When does the finite-range well r³(1 − r) first bind in two dimensions, |m| = 1? Pointwise and averaged bounds

Take H = −∇² − g v(r) (ħ = 1, mass ½) in the continuum in two dimensions, with v(r) = r³(1 − r) for r < 1 and v = 0 beyond. Bound states with |m| = 1 appear at g = g₁, g₂, …. Write the radial function at zero energy as r f, and bound g₁ by iterating from f₀ = 1. Compare the start 1 − r²/2, and the case of |m| = 2.

Bounds are rounded outwards (lower ones down, upper ones up), and Temple's parameter ρ is rounded down. Errors and gaps come from the printed numbers.

Let h = Gf be the bounded solution of −h″ − 3h′/r = v f on r ≤ 1 with h′(1) = −2h(1), which joins on to the radial function 1/r outside. G has a positive kernel and eigenvalues 1/gⱼ, so g₁ lies between the extremes of f/Gf for any positive f (Collatz–Wielandt). Put fₙ₊₁ = Gfₙ.

v f₀ = r³ − r⁴
f₁ = 1/60 − r⁵/35 + r⁶/48
f₀/f₁ has its minimum 1/(1/60) = 60 at r = 0, and has its maximum 1/(1/112) = 112 at r = 1. Indeed f₀ − 60f₁ = r⁵(48 − 35r)/28 ≥ 0.
v f₁ = r³/60 − r⁴/60 − r⁸/35 + 83r⁹/1680 − r¹⁰/48
f₂ = 503/2217600 − r⁵/2100 + r⁶/2880 + r¹⁰/4200 − 83r¹¹/240240 + r¹²/8064
f₁/f₂ has its minimum (1/60)/(503/2217600) = 36960/503 ≈ 73.479 at r = 0, and has its maximum (1/112)/(1/8736) = 78 at r = 1. Then f₃ is found in the same way, but not written out.

G is symmetric, so aᵢ₊ⱼ = ∫₀¹ r³ v fᵢ fⱼ dr depends only on i + j, and each aₖ/aₖ₊₁ is a Rayleigh quotient above g₁.
a₀ = 1/7 − 1/8 = 1/56 ≈ 0.01785714
a₁ = 1/420 − 1/480 − 1/420 + 83/21840 − 1/672 = 1/4368 ≈ 0.0002289377, a₀/a₁ = 78
a₂ = 85327/28443018240 ≈ 2.999928×10⁻⁶, a₁/a₂ = 6511680/85327 ≈ 76.31441
a₃ ≈ 3.9401234×10⁻⁸, a₂/a₃ ≈ 76.13791
a₄ ≈ 5.1764080×10⁻¹⁰, a₃/a₄ ≈ 76.11694

Temple's inequality needs a number ρ ≤ g₂. Here Tr G = ∫₀¹ r v dr/2 = 1/60 ≈ 0.016667, so g₁ ≤ a₁/a₂ ≤ 76.32 gives g₂ ≥ 1/(1/60 − 1/76.32) ≥ 280. With ρ = 280, g₁ ≥ (ρaₖ₊₁ − aₖ)/(ρaₖ₊₂ − aₖ₊₁) if the numerator is positive, and k = 0 gives about 0.0462454/0.000611042. The row for fₙ gives the extremes of fₙ₋₁/fₙ, and then Temple's lower and Rayleigh's upper bound from the unrounded moments up to a₂ₙ, each pair with its relative gap.

iterate | least ratio | greatest | gap/g₁ | Temple | Rayleigh | gap/g₁
f₁ | 60.0 | 112.0 | 68% | 75.68 | 76.32 | 0.84%
f₂ | 73.4 | 78.0 | 6.0% | 76.1091 | 76.1170 | 0.010%
f₃ | 75.74 | 76.32 | 0.76% | 76.113915 | 76.114036 | 0.00016%

A validated node count gives 76.1139891 < g₁ < 76.1139892, and g₂ ≈ 607.0. Measured from the middle of that interval, the last step divided the least ratio's error by 7.3 and Rayleigh's by 64. Knowing g₂ ≥ 607 would raise Temple's bound at f₂ to 76.113932, and cut its error from 0.0064% to 0.000075%.

Starting instead from f₀ = 1 − r²/2:
v f₀ = r³ − r⁴ − r⁵/2 + r⁶/2
f₁ = 41/3360 − r⁵/35 + r⁶/48 + r⁷/126 − r⁸/160
f₀/f₁ has an interior minimum just above 74 at r ≈ 0.63, and has its maximum 1/(41/3360) = 3360/41 ≈ 81.951 at r = 0.
v f₁ = 41r³/3360 − 41r⁴/3360 − r⁸/35 + 83r⁹/1680 − 13r¹⁰/1008 − 143r¹¹/10080 + r¹²/160
f₂ = 1069/6652800 − 41r⁵/117600 + 41r⁶/161280 + r¹⁰/4200 − 83r¹¹/240240 + 13r¹²/169344 + 11r¹³/151200 − r¹⁴/35840
f₁/f₂ has an interior minimum just above 75.86 at r ≈ 0.52, and has its maximum (31/5040)/(35437/440294400) = 2708160/35437 ≈ 76.422 at r = 1.
a₀ = 1/7 − 1/8 − 1/9 + 1/10 + 1/44 − 1/48 = 479/55440 ≈ 0.008639971
a₁ = 212249/1871251200 ≈ 0.0001134262, a₀/a₁ = 177843120/2334739 ≈ 76.17259
a₂ ≈ 1.4901202×10⁻⁶, a₁/a₂ ≈ 76.11886
So a₁/a₂ gives g₁ ≤ 76.1189, an error of 0.0065% instead of 0.27%, and f₁/f₂ lies between 75.86 and 76.43, a gap of 0.75% instead of 6.0%.

For |m| = 2, the radial function is r²f, −h″ − 5h′/r = v f with h′(1) = −4h(1), and aᵢ₊ⱼ = ∫₀¹ r⁵ v fᵢ fⱼ dr. From f₀ = 1:
v f₀ = r³ − r⁴
f₁ = 1/120 − r⁵/45 + r⁶/60
f₀/f₁ has its minimum 1/(1/120) = 120 at r = 0, and has its maximum 1/(1/360) = 360 at r = 1. Indeed f₀ − 120f₁ = 2r⁵(4 − 3r)/3 ≥ 0.
v f₁ = r³/120 − r⁴/120 − r⁸/45 + 7r⁹/180 − r¹⁰/60
f₂ = 1/19800 − r⁵/5400 + r⁶/7200 + r¹⁰/6300 − 7r¹¹/29700 + r¹²/11520
f₁/f₂ has its minimum (1/120)/(1/19800) = 165 at r = 0, and has its maximum (1/360)/(17/1209600) = 3360/17 ≈ 197.65 at r = 1.
a₀ = 1/9 − 1/10 = 1/90 ≈ 0.01111111
a₁ = 1/1080 − 1/1200 − 1/630 + 7/2700 − 1/960 = 17/302400 ≈ 0.00005621693, a₀/a₁ = 3360/17 ≈ 197.6471
a₂ = 1147/3792096000 ≈ 3.024712×10⁻⁷, a₁/a₂ = 213180/1147 ≈ 185.8588
a₃ ≈ 1.6451993×10⁻⁹, a₂/a₃ = 161038800/875921 ≈ 183.8508
a₄ ≈ 8.9682348×10⁻¹², a₃/a₄ ≈ 183.4474
Tr G = 1/120 ≈ 0.0083333 and g₁ ≤ a₁/a₂ ≤ 185.9 allow ρ = 338. Temple's quotient at f₂ is about (2.53606×10⁻⁷)/(1.38606×10⁻⁹), so the moments give 182.96 ≤ g₁ ≤ 183.45, while f₁/f₂ lies between 165 and 198. These gaps are 0.27% and 18% of the node count's g₁ ≈ 183.3.